Ground-state bootstrap of a loop of four Josephson junctions

Superconducting islands 1, 2 and 3 and the ground, 0, are joined by the junctions 1–0, 1–3, 2–0 and 2–3 (area 0.5, flux phase π). A junction of the default area, 1, has capacitance C and Josephson energy 4, in units of e²/2C. A further capacitance C joins each of 1–0, 2–0 and 3–0. H = 4nᵀc⁻¹n + V, where c is the capacitance matrix in units of C, nⱼ = −i ∂/∂φⱼ counts Cooper pairs, with no cut-off, and
  V = −4 cos φ₁ − 4 cos φ₂ − 4 cos(φ₁ − φ₃) + 2 cos(φ₂ − φ₃).
Bound the ground energy E₀ on both sides.

Bounds, including derived ones, are rounded outwards (lower ones down, upper ones up). Gaps and growth factors come from the printed numbers.

Here c = [3, 0, −1; 0, 2.5, −0.5; −1, −0.5, 2.5], so the charging energy is (48n₁² + 8n₁n₂ + 40n₁n₃ + 52n₂² + 24n₂n₃ + 60n₃²)/31. The ground state is invariant under (φ₁, φ₂, φ₃) → (−φ₁, −φ₂, −φ₃). For an angle θ, write i[H, θ] = 2κm with [θ, m] = i, and V′ = i[m, V]. The stationarity of m sin tθ is the recursion 2κt⟨m cos tθ m⟩ = ⟨V′ sin tθ⟩ − ½κt³⟨cos tθ⟩. For instance, at t = 1:
  θ = φ₁: κ = 48/31, m = (12n₁ + n₂ + 5n₃)/12, V′ = (12 sin φ₁ + sin φ₂ + 7 sin(φ₁ − φ₃) + 2 sin(φ₂ − φ₃))/3
    ⟨m cos θ m⟩ = (372 − 144⟨cos φ₁⟩ + 217⟨cos φ₃⟩ − 372⟨cos 2φ₁⟩ − 31⟨cos(φ₁ + φ₂)⟩ + 31⟨cos(φ₁ − φ₂)⟩ − 217⟨cos(2φ₁ − φ₃)⟩ − 62⟨cos(φ₁ + φ₂ − φ₃)⟩ + 62⟨cos(φ₁ − φ₂ + φ₃)⟩)/576
  θ = φ₁ − φ₃: κ = 68/31, m = (7n₁ − 2n₂ − 10n₃)/17, V′ = (28 sin φ₁ − 8 sin φ₂ + 68 sin(φ₁ − φ₃) − 16 sin(φ₂ − φ₃))/17
    ⟨m cos θ m⟩ = (527 + 217⟨cos φ₃⟩ − 289⟨cos(φ₁ − φ₃)⟩ − 124⟨cos(φ₁ − φ₂)⟩ − 217⟨cos(2φ₁ − φ₃)⟩ + 62⟨cos(φ₁ + φ₂ − φ₃)⟩ − 62⟨cos(φ₁ − φ₂ − φ₃)⟩ − 527⟨cos(2φ₁ − 2φ₃)⟩ + 124⟨cos(φ₁ + φ₂ − 2φ₃)⟩)/1156

For a real periodic F, H is the local energy ε = (H exp F)/exp F plus a positive form in the operators ∂ⱼ − ∂ⱼF. Take
  F = 0.8 cos φ₁ + 0.9 cos φ₂ + 0.7 cos(φ₁ − φ₃) − 0.3 cos(φ₂ − φ₃)
  ∂₁F = −0.8 sin φ₁ − 0.7 sin(φ₁ − φ₃)
  ∂₂F = −0.9 sin φ₂ + 0.3 sin(φ₂ − φ₃)
  ∂₃F = 0.7 sin(φ₁ − φ₃) − 0.3 sin(φ₂ − φ₃)
  ε = (−2852 − 4280 cos φ₁ − 3860 cos φ₂ − 244 cos φ₃ + 768 cos 2φ₁ + 144 cos(φ₁ + φ₂) − 3820 cos(φ₁ − φ₃) + 192 cos(φ₁ − φ₂) + 1053 cos 2φ₂ + 1780 cos(φ₂ − φ₃) + 784 cos(2φ₁ − φ₃) − 60 cos(φ₁ + φ₂ − φ₃) − 192 cos(φ₁ − φ₂ + φ₃) + 252 cos(φ₁ − φ₂ − φ₃) − 540 cos(2φ₂ − φ₃) + 833 cos(2φ₁ − 2φ₃) − 336 cos(φ₁ + φ₂ − 2φ₃) + 198 cos(2φ₂ − 2φ₃))/1550
A sum of squares proves ε ≥ −6.93, so E₀ ≥ −6.93. With more harmonics,
  F = 0.78 cos φ₁ + 1.1 cos φ₂ + 0.91 cos(φ₁ − φ₃) − 0.06 cos 2φ₂ − 0.28 cos(φ₂ − φ₃) − 0.04 cos(2φ₁ − 2φ₃)
  ε = (−391293 − 432800 cos φ₁ − 299680 cos φ₂ − 37772 cos φ₃ + 73008 cos 2φ₁ + 17160 cos(φ₁ + φ₂) − 285848 cos(φ₁ − φ₃) + 23608 cos(φ₁ − φ₂) + 94900 cos 2φ₂ − 6720 cos(φ₂ + φ₃) + 186800 cos(φ₂ − φ₃) + 99372 cos(2φ₁ − φ₃) − 1872 cos(φ₁ + 2φ₂) − 22568 cos(φ₁ + φ₂ − φ₃) + 8736 cos(φ₁ − 2φ₃) − 17472 cos(φ₁ − φ₂ + φ₃) + 40040 cos(φ₁ − φ₂ − φ₃) + 1872 cos(φ₁ − 2φ₂) − 34320 cos 3φ₂ − 61600 cos(2φ₂ − φ₃) + 86377 cos(2φ₁ − 2φ₃) − 3584 cos(2φ₁ − φ₂ − φ₃) + 4368 cos(φ₁ + 2φ₂ − φ₃) − 40768 cos(φ₁ + φ₂ − 2φ₃) − 4368 cos(φ₁ − 2φ₂ − φ₃) + 1872 cos 4φ₂ + 6720 cos(3φ₂ − φ₃) + 17248 cos(2φ₂ − 2φ₃) − 8736 cos(3φ₁ − 2φ₃) + 3520 cos(2φ₁ + φ₂ − 2φ₃) − 3520 cos(2φ₁ − φ₂ − 2φ₃) − 24752 cos(3φ₁ − 3φ₃) − 384 cos(2φ₁ + 2φ₂ − 2φ₃) + 3584 cos(2φ₁ + φ₂ − 3φ₃) + 384 cos(2φ₁ − 2φ₂ − 2φ₃) + 1088 cos(4φ₁ − 4φ₃))/155000
Now ε ≥ −6.61, so E₀ ≥ −6.61.

At level L, an operator O combines products of up to L of V's exponentials, and of up to L − 1 with one nⱼ. Every state has ⟨O†O⟩ ≥ 0, and the ground state is stationary and has ⟨O†[H, O]⟩ ≥ 0 too. The least and greatest ⟨H⟩ that they allow bound E₀, by exactly checked semidefinite duals. The gap is from the lower bound to the best trial energy, relative to the zero-point energy, E₀ − min V ≈ 4.39.

L | operators | lower, from ⟨O†O⟩ alone | lower | upper | gap | seconds
1 | 12 | −6.70 | −6.50 | none | 0.11 | 0.08
2 | 62 | −6.067 | −6.022 | −4.45 | 0.0043 | 6

Trial states give E₀ ≤ −5.23 (a product state) and E₀ ≤ −6.003 (all |nⱼ| ≤ 9). With constraints left out at level 2:

restriction | lower | distance from the best trial energy grows by
only multiples of one term's angle | −6.041 | ×2.0
⟨O†[H, O]⟩ ≥ 0 only at level 1, stationarity kept | −6.065 | ×3.3
no product of two exponentials | −6.103 | ×5.3
no new operator uses φ₂ | −6.094 | ×4.8
no new operator uses φ₂ − φ₃ | −6.039 | ×1.9

The constraints bound other means too. The last two columns are uncertified.

mean of | certified at level 2, with ⟨H⟩ ≤ the trial energy | an optimum of ⟨O†O⟩ ≥ 0 at level 1 | product state
cos φ₁ | [0.708, 0.742] | 0.71 | 0.83
cos(φ₁ − φ₃) | [0.635, 0.689] | 0.66 | 0.50
cos φ₂ | [0.673, 0.716] | 0.69 | 0.72
cos(φ₂ − φ₃) | [0.169, 0.229] | 0.0044 | 0.43
n₁² | [0.665, 0.727] | 0.54 | 0.65
n₁n₂ | [0.002, 0.021] | 0.012 | 0 within 10⁻⁴
n₃² | [0.288, 0.358] | 0.25 | 0.23

The mean of 2 cos(φ₂ − φ₃) is provably positive, so that term is frustrated. O = −sin φ₁ + 0.6 sin φ₂ + 0.8 sin(φ₁ − φ₃) + 0.4 sin(φ₂ − φ₃) has zero mean, ⟨O[H, O]⟩ ≤ 1.969 and ⟨O²⟩ ≥ 1.363, so E₁ − E₀ ≤ 1.445 (diagonalization gives 1.143). With a flux phase of 0 on junction 2–3 instead, level 2 and a trial state put E₀ in [−8.073, −8.061], lower by at least 2.03. The harmonic approximation min V + ½Σω, with min V ≈ −10.392 and ω ≈ 2.40, 3.47, 4.44, gives −5.237, which is provably too high.